Three electrons on a sphere around a monopole

Three electrons move on a continuous sphere of radius R = 1 bohr, pierced evenly by four flux quanta (all Landau levels, no Zeeman term). In units of R and ħ²/mR², and with kinetic momenta π, H = Σ½πᵢ² + ΣV over three pairs, with V = 1/r along the chord r. E is the lowest level with S = 1/2, L = 3.

Bounds are rounded outwards (lower ones down, upper ones up). Gaps come from the printed numbers.

Shells l = 2, 3, 4, 5, … have energies 1, 4, 8, 13, … This symmetry first occurs in the configuration (2)³, and has 1, 5, 5, 4, 2, 10, 3, … multiplets at kinetic energies 3, 6, 9, 10, 12, 13, 15, … So r ≤ 2 gives E ≥ 3 + 3 × 0.5 = 4.5.

In Legendre polynomials 1/r = ΣPₖ and r = 4/3 − (4/5)P₁ − (4/21)P₂ − (4/45)P₃ − (4/77)P₄ − … By exchange symmetry and angular momentum J, that state and the first of some other symmetries have these numbers of pairs.
pair | J | ⟨1/r⟩ = ⟨P₀⟩ + ⟨P₁⟩ + … | ⟨r⟩ | S = 1/2, L = 3 | S = 3/2, L = 3 | S = 1/2, L = 4 | S = 3/2, L = 1
(2)², antisymmetric | 1 | 1 − 5/9 + 1/7 + 0 − 1/189 = 110/189 | 520/297 | 6/5 | 3/5 | 0 | 8/5
(2)², antisymmetric | 3 | 1 + 0 − 8/49 − 5/196 − 1/1764 = 715/882 | 2210/1617 | 3/10 | 12/5 | 3/2 | 7/5
(2)², symmetric | 2 | 1 − 1/3 − 3/49 + 2/49 + 1/441 = 286/441 | 2600/1617 | 3/7 | 0 | 5/7 | 0
(2)², symmetric | 4 | 1 + 4/9 + 4/49 + 1/196 + 1/15876 ≈ 1.5312 | 0.96177 | 15/14 | 0 | 11/14 | 0
For S = 1/2, L = 3, first order is 3 + 1 × (0.6984 + 0.2432 + 0.2779 + 1.6406), so E ≤ 5.861. Bazley's V ≥ Π(ΠV⁻¹Π)⁻¹Π, with Π projecting on this configuration, puts 1/⟨r⟩ for ⟨1/r⟩, giving 3 + 1 × (0.6854 + 0.2195 + 0.2665 + 1.1140) ≈ 5.285. The untouched levels start at 6, so E ≥ 5.285.

Projecting V + c on all products under a kinetic cut leaves the others above cut − 3c. For example 1/(V + 10.7) ≈ 0.0860 − 0.00605P₁ − 0.00514P₂ − 0.00446P₃ − … Against Rayleigh–Ritz there, relative to the Coulomb shift 2.64:
cut | multiplets | c | lower | upper | gap | time
9 | 6 | 1.1 | 5.501 | 5.716 | 8.1% | 20 ms
13 | 17 | 2.4 | 5.553 | 5.665 | 4.2% | 30 ms
17 | 36 | 3.7 | 5.573 | 5.652 | 3.0% | 90 ms
25 | 81 | 6.4 | 5.592 | 5.641 | 1.9% | 0.24 s
38 | 183 | 10.7 | 5.603 | 5.637 | 1.3% | 1.6 s
At the last cut c = 0 would give 5.569. Altogether 5.603 ≤ E ≤ 5.637. In the trial state's main configurations, the projected (and trial) state has weight 0.962 (0.956) in (2)³, 0.030 (0.035) in (2)²(3), 0.005 (0.005) in (2)(3)², 0.001 (0.001) in (2)²(4) and 0.001 (0.001) in (2)(3)(4), and its pairs average P₁ ≈ −0.170 (−0.173), P₂ ≈ 0.030 (0.025) and P₃ ≈ −0.024 (−0.027).

The same method encloses those other symmetries' lowest levels.
symmetry | first in | first order | lowest level | against E
S = 3/2, L = 3 | (2)³ | 3 + 1 × (0.3492 + 1.9456) ≈ 5.295 | [5.25083, 5.25181] | 0.35119 to 0.38617 below
S = 1/2, L = 4 | (2)³ | 3 + 1 × (1.2160 + 0.4632 + 1.2031) ≈ 5.882 | [5.641, 5.668] | 0.004 to 0.065 above
S = 3/2, L = 1 | (2)³ | 3 + 1 × (0.9312 + 1.1349) ≈ 5.066 | [5.04650, 5.04721] | 0.55579 to 0.59050 below